Proving the ground-state spin of a seven-site cluster with 11 bonds as a site energy varies

The seven sites have one orbital each, and the 11 bonds are 1–2–3–4–5, 6–7, 1–4, 1–5, 2–4, 2–5, 3–6 and 3–7. The Hamiltonian is H = −t Σ hᵢⱼ + U Σ nᵢ↑nᵢ↓ + V Σ (nᵢ − 1)(nⱼ − 1), where hᵢⱼ = Σσ (c†ᵢσ cⱼσ + h.c.) hops along a bond. Here t = −1, U = 4 and V = 1.5 on the bonds, so energies are in units of |t|.

Let H(λ) be this Hamiltonian with the energy of sites 2 and 4 lowered by λ. E(S) is the finite model's lowest energy with six electrons and total spin S. Which spin is lowest at each point of 0 ≤ λ ≤ 1.5?

Lower bounds are rounded down, intervals where the spin is proved are rounded inwards, and those that contain a crossing outwards. Percentages come from the printed intervals.

Values on a grid prove nothing in between, but each E is a minimum of functions linear in λ, and so is concave. It therefore lies above the chord through any two lower bounds, between their points, and below the straight line ⟨H(λ)⟩ of any one trial state, whose slope is that state's occupation of the shifted sites, with a minus sign. The lower bounds below come from verified Cholesky factorizations (the numbers of multiplets are 490 for S = 0 and 140 for S = 2; 1.8 s in all), and the lines from the lowest state at each point, rounded upwards.

λ | E(0) ≥ | line above E(0) | E(2) ≥ | line above E(2) | other spins ≥
0 | −5.9773 | −5.9772 − 1.5023λ | −5.9539 | −5.9538 − 1.7309λ | −5.9219
0.1 | −6.1283 | −5.9764 − 1.518λ | −6.1282 | −5.9526 − 1.7549λ | −6.0727
0.2 | −6.2809 | −5.9741 − 1.5337λ | −6.3049 | −5.949 − 1.7793λ | −6.2549
0.5 | −6.8135 | −5.8229 − 1.9809λ | −6.8499 | −5.9227 − 1.8542λ | −6.8273
0.6 | −7.0267 | −5.5153 − 2.5188λ | −7.0366 | −5.9088 − 1.8795λ | −7.0223
0.7 | −7.2794 | −5.5051 − 2.5346λ | −7.2259 | −5.8923 − 1.9049λ | −7.2258
1 | −8.0469 | −5.4646 − 2.5822λ | −7.8087 | −5.8279 − 1.9807λ | −7.9942
1.5 | −9.4361 | −4.7303 − 3.1371λ | −8.8299 | −5.6754 − 2.1029λ | −9.3087

The lines above E(0) from λ = 1 and 1.5 meet at λ ≈ 1.3233, at a height of −8.8816. The nearest rival chord, under the other spins, is at −8.8442 there and clears both ends too, so S = 0 on that whole interval. Between λ = 0.7 and 0.6, the chord under E(2) minus the line −5.5051 − 2.5346λ above E(0) goes from 0.05342 to −0.01074, which gives S = 0 from 0.7 down to 0.617. Between λ = 0.6 and 0.7, the chord under E(0) minus the line −5.9088 − 1.8795λ above E(2) goes from 0.0098 to −0.05495, which gives S = 2 from 0.6 up to 0.6151. The points were chosen one at a time, each near the middle of a long stretch that was still open. Using every interval's chords and the lines from its two ends, they decide this much:

point added | proved | share of the range left open
0 and 1.5 | S = 0 on (0, 0.05) and (1.36, 1.5) | 87%
1 | S = 0 on (0, 0.06) and (0.9, 1.5) | 56%
0.5 | S = 0 on (0, 0.08) and (0.79, 1.5); S = 2 on (0.31, 0.54) | 32%
0.7 | S = 0 on (0, 0.08) and (0.62, 1.5); S = 2 on (0.31, 0.57) | 19%
0.2 | S = 0 on (0, 0.092) and (0.619, 1.5); S = 2 on (0.109, 0.576) | 4.0%
0.6 | S = 0 on (0, 0.092) and (0.617, 1.5); S = 2 on (0.109, 0.615) | 1.3%
0.1 | S = 0 on (0, 0.1) and (0.6161, 1.5); S = 2 on (0.101, 0.6151) | 0.13%

The singlet and the quintet cross somewhere in 0.1000 ≤ λ ≤ 0.1010. At λ = 0.1 their lines' slopes are −1.518 and −1.7549, so raising λ favours the quintet. The quintet and the singlet cross somewhere in 0.6151 ≤ λ ≤ 0.6161. At λ = 0.6 their lines' slopes are −1.8795 and −2.5188, so raising λ favours the singlet.